What an optimal P, Q and G certificate looks like: BeN⁺ at 3.45 Å (triplet), in def2-TZVP

BeN⁺, with its nuclei 3.45 Å apart along z. We keep 6 electrons in 48 localized ROHF/def2-TZVP orbitals of the triplet, and freeze 4 core electrons. Filled in Hartree–Fock: 1 = σ(Be–N), 2 = s(N). Half filled: 3 = px(N), 4 = py(N). Empty: 5 = pz(Be), 6 = px(Be), 7 = py(Be), 8 = σ*(Be–N). Outer (empty, and beyond the valence shells): 9–22 = s, s′, s′′, px, py, pz, px′, py′, pz′, dxy, dyz, dz², dxz, dx²−y² on Be; 23–48 = s, s′, s′′, px, py, pz, px′, py′, pz′, dxy, dyz, dz², dxz, dx²−y², dxy′, dyz′, dz²′, dxz′, dx²−y²′, f−3, f−2, f−1, f+0, f+1, f+2, f+3 on N.

H is the Hamiltonian in these orbitals, defined by its integrals rounded to doubles, and E₀ is its lowest triplet energy, in this finite basis and not the continuum. Energies are in millihartree, measured from the Hartree–Fock energy, rounded to −68.52820 hartree. Hartree–Fock means the solution that our iterations reach, which need not be the lowest. Bounds are proved, rounding errors included, and other numbers are only computed. The bounds are rounded outwards, and the windows between them come from the printed numbers. A solve can stop short of its optimum, usually by under 0.1 millihartree, so two solves of the same program can differ slightly.

A lower bound L comes from a semidefinite program that writes H − L as a sum of squares, plus terms that vanish at this electron number and spin. The P, Q and G conditions supply the squares O†O in which O is a sum of terms a_p a_q (P), of terms a†_p a†_q (Q), or of terms a†_p a_q and a constant (G). We take the state with S_z = S.

An upper bound comes from a trial state, for which we try two or more choices of orbitals and starting point, suggested by a rough solve of a larger program that also has squares of cubic operators, and keep the most promising. Apart from the bound, we compute the state's second-order perturbation correction, from a random sample of its terms if there are too many to sum.

A selected-CI trial state of about 400,000 determinants in natural orbitals gives E₀ ≤ −268.3, and second-order perturbation theory would lower its energy by 0.01. P, Q and G give E₀ ≥ −289.8, so the window between the bounds is 21.5 wide.

Each condition splits into blocks by the spin of O. Orbitals are numbered as above, with their spins. Every term of G has its Hartree–Fock mean subtracted. A block's weight is the sum of its squared coefficients, its rank counts its orthogonal squares that weigh over 1 millihartree, and its slack is the mean of its squares in the trial state. The slacks add up to the window, apart from rounding.
block | rank | weight | slack
same-spin P | 1725 | 290000 | 3.15
opposite-spin P | 1707 | 370000 | 4.62
same-spin Q | 1 | 2.0 | 0.00
opposite-spin Q | 2 | 330 | 0.66
spin-conserving G | 652 | 150000 | 9.62
spin-flip G | 714 | 110000 | 3.42

Let Z be a block's Gram matrix, so that its squares sum to Σ Z_AB A†B over its terms A and B. A term's weight is Z_AA. Completing the square on A splits off Z_AA O†O, with O = Σ_B (Z_AB/Z_AA) B. The bound is tight only if O nearly annihilates the ground state. If Hartree–Fock dominates that state, O is built mostly of terms that annihilate Hartree–Fock, and uses the other terms X to cancel what correlation leaves. If X is nearly orthogonal to the rest of those, its best coefficient is about −Σ_B c_B ⟨X†B⟩/⟨X†X⟩, where the c_B are the coefficients of the terms that annihilate Hartree–Fock. Below, means are in the trial state, in thousandths.

Same-spin P. Here are some of its heaviest terms.
term | orbitals | weight
a25↑ a2↑ | outer s′′(N) and s(N) | 7900
a25↓ a2↓ | outer s′′(N) and s(N) | 5700
a42↑ a3↑ | outer f−3(N) and px(N) | 1100
a24↓ a2↓ | outer s′(N) and s(N) | 1100
a40↑ a3↑ | outer dxz′(N) and px(N) | 1100
a41↑ a3↑ | outer dx²−y²′(N) and px(N) | 1100
a40↓ a2↓ | outer dxz′(N) and s(N) | 1000
a46↑ a3↑ | outer f+1(N) and px(N) | 1000

Complete the square on a25↑ a2↑. Its largest terms are these.
term B | orbitals | coefficient | ⟨B†B⟩
a25↑ a2↑ | outer s′′(N) and s(N) | 1.00 | 0.0066
a24↑ a2↑ | outer s′(N) and s(N) | 0.16 | 0.11
a23↑ a2↑ | outer s(N) and s(N) | −0.05 | 2.1
With only the terms that annihilate Hartree–Fock, ⟨O†O⟩ would be 0.00. With all its terms it is 0.00.

Complete the square on a42↑ a3↑. Its largest terms are these.
term B | orbitals | coefficient | ⟨B†B⟩
a42↑ a3↑ | outer f−3(N) and px(N) | 1.00 | 0.055
a48↑ a4↑ | outer f+3(N) and py(N) | 0.72 | 0.055
a37↑ a2↑ | outer dxy′(N) and s(N) | −0.16 | 0.075
a46↑ a4↑ | outer f+1(N) and py(N) | −0.15 | 0.12
a44↑ a3↑ | outer f−1(N) and px(N) | −0.15 | 0.12
a26↑ a4↑ | outer px(N) and py(N) | 0.10 | 6.7
With only the terms that annihilate Hartree–Fock, ⟨O†O⟩ would be 0.03. With all its terms it is 0.03.

Opposite-spin P. Here are some of its heaviest terms.
term | orbitals | weight
a25↑ a25↓ | outer s′′(N) | 6900
a25↑ a2↓ | outer s′′(N) and s(N) | 4500
a2↑ a25↓ | s(N) and outer s′′(N) | 3500
a10↑ a10↓ | outer s′(Be) | 1200
a42↑ a2↓ | outer f−3(N) and s(N) | 840
a44↑ a2↓ | outer f−1(N) and s(N) | 820
a45↑ a2↓ | outer f+0(N) and s(N) | 820
a37↑ a37↓ | outer dxy′(N) | 660

Complete the square on a25↑ a25↓. Its largest terms are these.
term B | orbitals | coefficient | ⟨B†B⟩
a25↑ a25↓ | outer s′′(N) | 1.00 | under 0.001
a24↑ a25↓ | outer s′(N) and outer s′′(N) | 0.19 | under 0.001
a25↑ a24↓ | outer s′′(N) and outer s′(N) | 0.18 | under 0.001
a23↑ a25↓ | outer s(N) and outer s′′(N) | −0.09 | 0.0031
a25↑ a23↓ | outer s′′(N) and outer s(N) | −0.06 | 0.0036
a24↑ a24↓ | outer s′(N) | 0.05 | 0.038
With only the terms that annihilate Hartree–Fock, ⟨O†O⟩ would be 0.01. With all its terms it is 0.00.

Complete the square on a10↑ a10↓. The largest term of O that doesn't annihilate Hartree–Fock is X = a1↑ a1↓, for σ(Be–N), with ⟨X†X⟩ = 342. The largest that do are these.
term B | orbitals | coefficient | ⟨B†B⟩ | ⟨X†B⟩
a10↑ a10↓ | outer s′(Be) | 1.00 | under 0.001 | 0
a9↑ a10↓ | outer s(Be) and outer s′(Be) | 0.34 | under 0.001 | 0
a10↑ a9↓ | outer s′(Be) and outer s(Be) | 0.33 | under 0.001 | 0
a18↑ a18↓ | outer dxy(Be) | 0.15 | under 0.001 | 0
a10↑ a1↓ | outer s′(Be) and σ(Be–N) | 0.14 | 0.0087 | −1
a9↑ a9↓ | outer s(Be) | 0.13 | 0.0096 | −2
a1↑ a10↓ | σ(Be–N) and outer s′(Be) | 0.13 | 0.056 | −4
a22↑ a22↓ | outer dx²−y²(Be) | 0.12 | under 0.001 | 0
These suggest −(−0.14·1 − 0.13·2 − 0.13·4)/342 = 0.003 for the coefficient of X, and the certificate has 0.016.
With only the terms that annihilate Hartree–Fock, ⟨O†O⟩ would be 0.09. With all its terms it is 0.00.

Opposite-spin Q. Here are some of its heaviest terms.
term | orbitals | weight
a†2↑ a†2↓ | s(N) | 190
a†1↑ a†1↓ | σ(Be–N) | 40
a†3↑ a†3↓ | px(N) | 18
a†1↑ a†8↓ | σ(Be–N) and σ*(Be–N) | 16
a†8↑ a†1↓ | σ*(Be–N) and σ(Be–N) | 15
a†8↑ a†8↓ | σ*(Be–N) | 14

Complete the square on a†2↑ a†2↓. The largest term of O that doesn't annihilate Hartree–Fock is X = a†8↑ a†8↓, for σ*(Be–N), with ⟨X†X⟩ = 368. The largest that do are these.
term B | orbitals | coefficient | ⟨B†B⟩ | ⟨X†B⟩
a†2↑ a†2↓ | s(N) | 1.00 | 4.4 | −10
a†3↑ a†3↓ | px(N) | 0.31 | 15.4 | −1
a†4↑ a†4↓ | py(N) | 0.31 | 15.4 | −1
a†8↑ a†1↓ | σ*(Be–N) and σ(Be–N) | −0.14 | 32.9 | −31
a†1↑ a†8↓ | σ(Be–N) and σ*(Be–N) | −0.14 | 282.9 | 307
a†1↑ a†1↓ | σ(Be–N) | 0.09 | 234.6 | −255
These suggest −(−1.00·10 − 0.31·1 − 0.31·1 + 0.14·31 − 0.14·307 − 0.09·255)/368 = 0.196 for the coefficient of X, and the certificate has 0.222.
With only the terms that annihilate Hartree–Fock, ⟨O†O⟩ would be 19.0. With all its terms it is 2.9.

Spin-conserving G. Here are some of its heaviest terms.
term | orbitals | weight
a†2↑ a25↑ | outer s′′(N) → s(N) | 8000
a†2↓ a25↓ | outer s′′(N) → s(N) | 5900
a†2↓ a24↓ | outer s′(N) → s(N) | 1100
a†25↓ a25↓ | outer s′′(N) | 1100
a†2↓ a39↓ | outer dz²′(N) → s(N) | 1100
a†25↑ a25↑ | outer s′′(N) | 1000
a†3↑ a40↑ | outer dxz′(N) → px(N) | 950
a†3↑ a37↑ | outer dxy′(N) → px(N) | 950

Complete the square on a†2↑ a25↑. Its largest terms are these.
term B | orbitals | coefficient | ⟨B†B⟩
a†2↑ a25↑ | outer s′′(N) → s(N) | 1.00 | 0.013
a†2↑ a24↑ | outer s′(N) → s(N) | 0.16 | 0.29
a†2↓ a25↓ | outer s′′(N) → s(N) | 0.14 | 0.027
a†2↓ a24↓ | outer s′(N) → s(N) | 0.08 | 0.41
a†2↑ a23↑ | outer s(N) → s(N) | −0.05 | 2.5
a†23↑ a25↑ | outer s′′(N) → outer s(N) | −0.04 | 0.020
With only the terms that annihilate Hartree–Fock, ⟨O†O⟩ would be 0.02. With all its terms it is 0.00.

Complete the square on a†2↓ a24↓. The largest term of O that doesn't annihilate Hartree–Fock is X = a†27↑ a4↑, for py(N) → outer py(N), with ⟨X†X⟩ = 904. The largest that do are these.
term B | orbitals | coefficient | ⟨B†B⟩ | ⟨X†B⟩
a†2↓ a25↓ | outer s′′(N) → s(N) | 1.31 | 0.027 | −2
a†2↓ a24↓ | outer s′(N) → s(N) | 1.00 | 0.41 | 7
a†2↑ a25↑ | outer s′′(N) → s(N) | 0.54 | 0.013 | −1
a†2↑ a24↑ | outer s′(N) → s(N) | 0.43 | 0.29 | 6
a†4↑ a30↑ | outer py′(N) → py(N) | −0.27 | 0.33 | 0
a†3↑ a29↑ | outer px′(N) → px(N) | −0.27 | 0.33 | −5
These suggest −(−1.31·2 + 1.00·7 − 0.54·1 + 0.43·6 + 0.27·5)/904 = −0.009 for the coefficient of X, and the certificate has −0.029.
With only the terms that annihilate Hartree–Fock, ⟨O†O⟩ would be 3.7. With all its terms it is 0.09.

Spin-flip G. Here are some of its heaviest terms.
term | orbitals | weight
a†2↓ a25↑ | outer s′′(N) → s(N) | 4500
a†2↑ a25↓ | outer s′′(N) → s(N) | 3700
a†25↓ a25↑ | outer s′′(N) | 1700
a†25↑ a25↓ | outer s′′(N) | 1700
a†32↑ a25↓ | outer s′′(N) → outer dxy(N) | 720
a†33↑ a25↓ | outer s′′(N) → outer dyz(N) | 660
a†35↑ a25↓ | outer s′′(N) → outer dxz(N) | 630
a†34↑ a25↓ | outer s′′(N) → outer dz²(N) | 580

Complete the square on a†2↓ a25↑. Its largest terms are these.
term B | orbitals | coefficient | ⟨B†B⟩
a†2↓ a25↑ | outer s′′(N) → s(N) | 1.00 | 0.011
a†2↓ a24↑ | outer s′(N) → s(N) | 0.18 | 0.18
a†23↓ a25↑ | outer s′′(N) → outer s(N) | −0.09 | 0.016
a†2↓ a23↑ | outer s(N) → s(N) | −0.04 | 2.6
With only the terms that annihilate Hartree–Fock, ⟨O†O⟩ would be 0.00. With all its terms it is 0.00.

Complete the square on a†25↓ a25↑. Its largest terms are these.
term B | orbitals | coefficient | ⟨B†B⟩
a†25↓ a25↑ | outer s′′(N) | 1.00 | 0.019
a†24↓ a25↑ | outer s′′(N) → outer s′(N) | 0.13 | 0.019
a†2↓ a25↑ | outer s′′(N) → s(N) | 0.08 | 0.011
a†25↓ a24↑ | outer s′(N) → outer s′′(N) | 0.07 | 0.40
a†23↓ a25↑ | outer s′′(N) → outer s(N) | 0.06 | 0.016
a†25↓ a23↑ | outer s(N) → outer s′′(N) | −0.05 | 4.6
With only the terms that annihilate Hartree–Fock, ⟨O†O⟩ would be 0.00. With all its terms it is 0.00.